The spin of five strongly repelling electrons on a nine-dot piece of the triangular lattice

The dots, with one orbital each, lie on a triangular grid:

 1   2   3   4
   5   6       7
         8   9

The 12 nearest-neighbour bonds are 1–2–3–4, 5–6, 8–9, 1–5, 2–5, 2–6, 3–6, 4–7, 6–8 and 7–9. The Hamiltonian is H = −t Σ hᵢⱼ + U Σ nᵢ↑nᵢ↓, where hᵢⱼ = Σσ (c†ᵢσ cⱼσ + h.c.) hops along a bond. Here t = 1, so energies are in units of t.

This finite Hubbard model holds five electrons, and E(S) is its lowest energy with total spin S. Which spin does the ground state have at large U, and from which U on can that be proved?

Each U that suffices for the proof is rounded up, as are bounds marked ≤. Ratios come from the printed numbers.

The one-electron levels are −3.080041, −1.691675, −1.040648, −0.688479, 0.588094, 0.757598, 1.347140, 1.669953 and 2.138058. The fully polarized state fills the lowest five, for an energy of −5.9127 at any U. Let T be the hopping, P project on states with no doubly occupied dot, and Q = 1 − P. At U = ∞ only PTP is left.

S | multiplets in P | in Q | lowest of T | lowest of PTP
1/2 | 630 | 1260 | −10.5841 | −6.8267
3/2 | 504 | 504 | −9.5809 | −6.9132
5/2 | 126 | 0 | −5.9127 | −5.9127

The quartet wins at U = ∞, and since that state feels no repulsion, its energy E* ≈ −6.9132 is an upper bound at every U. For another spin, let γ be the height of PTP above E*, and κ the depth of T below E*, so that Q(H − E*)Q ≥ U − κ. With B = QTP, the Schur complement shows that this spin lies above E* once U > κ + ‖B(PTP − E*)⁻¹B†‖, and more crudely once U > κ + ‖B‖²/γ. For S = 1/2 the crude value is about 3.6709 + 21.41/0.0865. Keeping all of QHQ gives the exact U at which the spin passes E*. Each value is rounded up and verified (4.5 s in all), and covers every larger U. S = 5/2 has no states in Q, and stays above E*.

S | κ | γ | ‖B‖² | U that suffices: crude | with the resolvent | with all of QHQ
1/2 | 3.6709 | 0.0865 | 21.41 | 252 | 170 | 164

So the ground state is a quartet for every U ≥ 164. The crude test asks for 1.54 times that, and the resolvent for 1.04 times. The quartet's own energy is lower at finite U, and an upper bound found at one U holds for all smaller U. Using it in place of E* extends the proof a step at a time.

from U | E(3/2) ≤ | first other spin to reach it | proved down to U
164 | −6.9840 | 1/2 | 89.1
89.1 | −7.0420 | 1/2 | 64.7
64.7 | −7.0888 | 1/2 | 52.8
52.8 | −7.1266 | 1/2 | 45.9
45.9 | −7.1569 | 1/2 | 41.5
41.5 | −7.1812 | 1/2 | 38.5
38.5 | −7.2007 | 1/2 | 36.4
36.4 | −7.2161 | 1/2 | 34.9

Together these prove S = 3/2 for all U ≥ 34.9, where we stop. Uncertified values of E(S) − E*, for the spins that depend on U, are:

U | S = 1/2 | S = 3/2
5 | −1.740 | −1.406
10 | −1.063 | −0.908
20 | −0.560 | −0.520
50 | −0.189 | −0.225
100 | −0.054 | −0.115
200 | 0.016 | −0.058
500 | 0.058 | −0.023

Other electron numbers N < 9 go the same way, where no spin has over 2600 multiplets.

N | E* | other S | κ | γ | ‖B‖² | U with the resolvent | with all of QHQ
2 | −5.0474 (S = 0) | 1 | −0.2757 | 0.2757 | 0.00 | 0 | 0
3 | −6.3379 (S = 1/2) | 3/2 | −0.5255 | 0.5255 | 0.00 | 0 | 0
4 | −7.0766 (S = 1) | 0 | 2.4668 | 0.0861 | 20.43 | 127 | 121
4 | the same | 2 | −0.5758 | 0.5758 | 0.00 | 0 | 0